Ten strictly correlated electrons in a Gaussian cloud

In continuous three-dimensional space, ten electrons have a density ρ ∝ exp(−r²). Pairs at distance d repel with w = 1/d. V is the least mean repulsion of any plan, a joint distribution of the 10 positions with density ρ.

Bounds on V are rounded outwards (lower ones down, upper ones up), and percentages come from the printed numbers unless stated otherwise. Each ⟨1/r⟩_k is rounded up.

A simple plan puts electron k in the k-th concentric shell of unit charge, in a random direction. By Newton's theorem it sees the inner ones as central charges, so V ≤ Σ(k − 1)⟨1/r⟩_k ≤ 1·1.60 + 2·1.29 + 3·1.11 + 4·0.975 + 5·0.871 + 6·0.781 + 7·0.698 + 8·0.613 + 9·0.496 ≤ 34.8.

Upper bounds. The mean number N(r) within r is 1, 2, … at r = 0.541, 0.709, 0.844, 0.967, 1.09, 1.21, 1.35, 1.52, 1.77. Cut ρ into 2000 thin shells of equal weight, deal them into 200 equally likely configurations, optimize each one's angles and rotate it at random. Placing electrons at N(r) = t, 1 + t, 2 + t, … for 0 < t < 1 gives V ≤ 29.172, the zigzag t, 2 − t, 2 + t, 4 − t, 4 + t, … gives 29.103, and annealing the deal gives 29.087 (7 s).

Lower bounds. Suppose w ≥ g = u(r) + u(r′) + Σ_{l≤L} K_l(r, r′) P_l(cos θ) at all radii and mutual angles θ, where each kernel K_l is positive semidefinite. Summed over all pairs and self-pairs, its term is a sum of squared multipole moments, which average at least those of ρ (zero for l > 0). So V ≥ 9∫ρu + ½∬ρρK₀ − ½Σ∫ρK_l(r, r). A semidefinite program finds g in 18 radial splines, and interval arithmetic checks it everywhere, lowering it slightly where needed. Gaps to the best plan are relative to its repulsion:
L | unknowns | V ≥ | gap | time | g at r = r′ = 1.1
0 | 171 | 21.741 | 25% | 5 s | 0.455
1 | 342 | 27.846 | 4.3% | 8 s | 0.639 + 0.265 cos θ
2 | 513 | 28.825 | 0.90% | 10 s | 0.696 + 0.352 cos θ + 0.110 P₂
3 | 684 | 29.041 | 0.16% | 11 s | 0.728 + 0.409 cos θ + 0.177 P₂ + 0.049 P₃
4 | 855 | no gain | 0.16% | 14 s | 0.728 + 0.409 cos θ + 0.177 P₂ + 0.049 P₃
Terms of g under 0.0005 in size are left out.

So 29.041 ≤ V ≤ 29.087. What follows is uncertified. In the best plan, multipole fluctuations account for 15% of the unrounded gap (l = 1), 15% (l = 2) and 8% (l = 3). The rest is any other l, w − g on the plan's pairs, and discretization.

The bound's derivative approximates the Kantorovich potential v = δV/δρ; a trap −v would balance the repulsion. The last three columns are averages over the best plan, for an electron at r and for the count within r:
r | N(r) | ρ | v − v(2.2) | r² × outward force | distance to nearest neighbour | count's variance
0.3 | 0.19 | 1.6 | 4.72 | 0.16 | 0.97 | 0.15
0.45 | 0.61 | 1.5 | 4.42 | 0.50 | 0.99 | 0.24
0.64 | 1.55 | 1.2 | 3.91 | 1.24 | 0.98 | 0.51
0.79 | 2.59 | 0.96 | 3.45 | 2.00 | 0.98 | 0.50
0.91 | 3.53 | 0.78 | 3.07 | 2.65 | 1.0 | 0.97
1 | 4.28 | 0.66 | 2.79 | 3.13 | 1.1 | 0.65
1.1 | 5.10 | 0.54 | 2.48 | 3.69 | 1.1 | 0.35
1.3 | 6.63 | 0.33 | 1.90 | 4.66 | 1.2 | 1.27
1.4 | 7.30 | 0.25 | 1.62 | 5.08 | 1.2 | 1.43
1.6 | 8.37 | 0.14 | 1.13 | 5.82 | 1.4 | 0.80
1.9 | 9.35 | 0.049 | 0.507 | 6.69 | 1.6 | 0.23
2.2 | 9.79 | 0.014 | 0 | 7.33 | 1.8 | 0.17

How closely the rounded series for g follow w at r = r′ = 1.1:
θ | w | L = 1 | L = 2 | L = 3
15° | 3.482 | 0.895 | 1.135 | 1.322
30° | 1.756 | 0.868 | 1.070 | 1.209
45° | 1.188 | 0.826 | 0.972 | 1.053
60° | 0.909 | 0.772 | 0.858 | 0.889
75° | 0.747 | 0.708 | 0.743 | 0.746
90° | 0.643 | 0.639 | 0.641 | 0.640
105° | 0.573 | 0.570 | 0.561 | 0.568
120° | 0.525 | 0.507 | 0.506 | 0.523
150° | 0.471 | 0.410 | 0.460 | 0.469
180° | 0.455 | 0.374 | 0.454 | 0.447

Each program's dual is a relaxed pair distribution. In any plan 10 + 2⟨Σ_{i<j} P_l(cos θ)⟩ is a mean square, but these distributions need to keep it nonnegative only for l ≤ L:
l | L = 1 | L = 2 | L = 3 | plan
1 | 0.3 | 0.1 | 0.02 | 0.1
2 | −31 | 1.5 | 1.4 | 1.0
3 | 24 | −19 | 0.9 | 0.1
4 | 35 | 44 | 5 | 2.4
5 | −5 | −0.6 | 29 | 25
6 | −5 | 22 | 7 | 17

Some of the plan's configurations, as radii and angles from the outermost, with their repulsion before rounding:
2.4 at 0°, 1.4 at 134°, 1.3 at 124°, 1.3 at 122°, 1.2 at 112°, 1.0 at 69°, 0.90 at 66°, 0.87 at 57°, 0.78 at 51°, 0.24 at 175°: repulsion 29.2
2.1 at 0°, 1.4 at 127°, 1.4 at 126°, 1.3 at 117°, 1.3 at 116°, 0.99 at 72°, 0.83 at 58°, 0.76 at 60°, 0.75 at 59°, 0.35 at 177°: repulsion 29.1
1.9 at 0°, 1.5 at 122°, 1.4 at 120°, 1.4 at 120°, 1.4 at 118°, 0.88 at 68°, 0.85 at 65°, 0.73 at 63°, 0.71 at 60°, 0.42 at 179°: repulsion 29.1
1.9 at 0°, 1.7 at 115°, 1.6 at 109°, 1.2 at 127°, 1.2 at 123°, 1.1 at 68°, 0.93 at 66°, 0.66 at 62°, 0.61 at 55°, 0.47 at 158°: repulsion 29.0
1.9 at 0°, 1.7 at 115°, 1.6 at 106°, 1.1 at 123°, 1.1 at 128°, 1.1 at 68°, 0.96 at 67°, 0.64 at 62°, 0.58 at 55°, 0.52 at 153°: repulsion 29.0